Testing whether energies add for a quartic single well

(a) A particle on the line has H = −d²/dx² + V with V = x⁴/4 − x²/4 − 9x (ħ²/2m = 1). E₀ is its lowest energy. Let e₁ and e₂ be the corresponding energies with V replaced by V₁ = x⁴/8 − x²/4 and by V₂ = x⁴/8 − 9x. Prove or refute the claim E₀ ≥ e₁ + e₂.
(b) As in (a), with V = x⁴/2 − x²/4 − 9x, V₁ = x⁴/4 − 9x and V₂ = x⁴/4 − x²/4.
(c) As in (a), with V = x⁴ − x²/4 − 9x, V₁ = x⁴/2 − 9x and V₂ = x⁴/2 − x²/4.

Bounds are rounded outwards (lower ones down, upper ones up). Percentages and bounds on e₁ + e₂ come from the rounded numbers as printed.

(a) Adding the two Hamiltonians counts the kinetic energy twice, so the claim is not automatic. For real W(x), integrating ‖ψ′ + Wψ‖² by parts gives H = A†A + U, with A = d/dx + W and U = V + W′ − W². As A†A ≥ 0, H ≥ inf U, and a number lies under U if the difference can be written with no negative term.

For V₁. Take ψ = φ = e^(−x²/4), so that ψ′/φ = −x/2. Averaging over the normalized φ², x is Gaussian with mean 0 and variance 1, so ⟨x²⟩ = 1 and ⟨x⁴⟩ = 3. Then
  kinetic = ⟨x²/4⟩ = 1/4
  potential = ⟨x⁴/8 − x²/4⟩ = 3/8 − 1/4 = 1/8
and e₁ ≤ 1/4 + 1/8 = 3/8 = 0.375.

For V₂. Take ψ = φ = e^(−(x − 5/2)²), so that ψ′/φ = 5 − 2x. Averaging over the normalized φ², x is Gaussian with mean 5/2 and variance 1/4, so ⟨x⟩ = 5/2, ⟨x²⟩ = 13/2 and ⟨x⁴⟩ = 389/8. Then
  kinetic = ⟨4x² − 20x + 25⟩ = 26 − 50 + 25 = 1
  potential = ⟨x⁴/8 − 9x⟩ = 389/64 − 45/2 = −1051/64
and e₂ ≤ 1 − 1051/64 = −987/64 < −15.421.

For V. With W = ax², U = (1/4 − a²)x⁴ − x²/4 + (2a − 9)x, and inf U is largest near a = 0.0971. For W = x²/8,
  W′ = x/4 and W² = x⁴/64
  U = 15x⁴/64 − x²/4 − 35x/4
  U + 599/40 = 15x⁴/64 − x²/4 − 35x/4 + 599/40 = (15/64)(x² − 24/5)² + 2(x − 35/16)² + 3/640 ≥ 0
so E₀ ≥ −599/40 = −14.975.

So e₁ + e₂ ≤ −15.046 < −14.975 ≤ E₀, and the claim is true here. Numerically (uncertified) e₁ ≈ 0.3288, e₂ ≈ −15.4466 and E₀ ≈ −12.6092, so the sum is off by 98% of the zero-point energy (2.56).

(b) For V₁. Take ψ = φ = e^(−5(x − 2)²/4), so that ψ′/φ = 5 − 5x/2. Averaging over the normalized φ², x is Gaussian with mean 2 and variance 1/5, so ⟨x⟩ = 2, ⟨x²⟩ = 21/5 and ⟨x⁴⟩ = 523/25. Then
  kinetic = ⟨25x²/4 − 25x + 25⟩ = 105/4 − 50 + 25 = 5/4
  potential = ⟨x⁴/4 − 9x⟩ = 523/100 − 18 = −1277/100
and e₁ ≤ 5/4 − 1277/100 = −288/25 = −11.52.

For V₂. Take ψ = φ = e^(−3x²/8), so that ψ′/φ = −3x/4. Averaging over the normalized φ², x is Gaussian with mean 0 and variance 2/3, so ⟨x²⟩ = 2/3 and ⟨x⁴⟩ = 4/3. Then
  kinetic = ⟨9x²/16⟩ = 3/8
  potential = ⟨x⁴/4 − x²/4⟩ = 1/3 − 1/6 = 1/6
and e₂ ≤ 3/8 + 1/6 = 13/24 < 0.55.

For V. With W = bx² + a, U = (1/2 − b²)x⁴ − (2ab + 1/4)x² + (2b − 9)x − a², and inf U is largest near a = −1.84 and b = 0.707. For W = 2x²/3 − 5/3,
  W′ = 4x/3 and W² = 4x⁴/9 − 20x²/9 + 25/9
  U = x⁴/18 + 71x²/36 − 23x/3 − 25/9
  U + 39/4 = x⁴/18 + 71x²/36 − 23x/3 + 251/36 = (x − 2)²[(1/18)(x + 2)² + 1/60] + (12/5)(x − 19/12)² ≥ 0
so E₀ ≥ −39/4 = −9.75.

So e₁ + e₂ ≤ −10.97 < −9.75 ≤ E₀, and the claim is true here. Numerically (uncertified) e₁ ≈ −11.535, e₂ ≈ 0.515 and E₀ ≈ −9.010, so the sum is off by 71% of the zero-point energy (2.84).

(c) For V₁. Take ψ = φ = e^(−5(x − 3/2)²/4), so that ψ′/φ = 15/4 − 5x/2. Averaging over the normalized φ², x is Gaussian with mean 3/2 and variance 1/5, so ⟨x⟩ = 3/2, ⟨x²⟩ = 49/20 and ⟨x⁴⟩ = 3153/400. Then
  kinetic = ⟨25x²/4 − 75x/4 + 225/16⟩ = 245/16 − 225/8 + 225/16 = 5/4
  potential = ⟨x⁴/2 − 9x⟩ = 3153/800 − 27/2 = −7647/800
and e₁ ≤ 5/4 − 7647/800 = −6647/800 < −8.30.

For V₂. Take ψ = φ = e^(−x²/2), so that ψ′/φ = −x. Averaging over the normalized φ², x is Gaussian with mean 0 and variance 1/2, so ⟨x²⟩ = 1/2 and ⟨x⁴⟩ = 3/4. Then
  kinetic = ⟨x²⟩ = 1/2
  potential = ⟨x⁴/2 − x²/4⟩ = 3/8 − 1/8 = 1/4
and e₂ ≤ 1/2 + 1/4 = 3/4 = 0.75.

For V. With W = bx² + a, U = (1 − b²)x⁴ − (2ab + 1/4)x² + (2b − 9)x − a², and inf U is largest near a = −1.54 and b = 1.00. For W = x² − 3/2,
  W′ = 2x and W² = x⁴ − 3x² + 9/4
  U = 11x²/4 − 7x − 9/4
  U + 295/44 = 11x²/4 − 7x + 49/11 = (11/4)(x − 14/11)² ≥ 0
so E₀ ≥ −295/44 > −6.71.

So e₁ + e₂ ≤ −7.55 < −6.71 ≤ E₀, and the claim is true here. Numerically (uncertified) e₁ ≈ −8.350, e₂ ≈ 0.723 and E₀ ≈ −6.141, so the sum is off by 47% of the zero-point energy (3.14).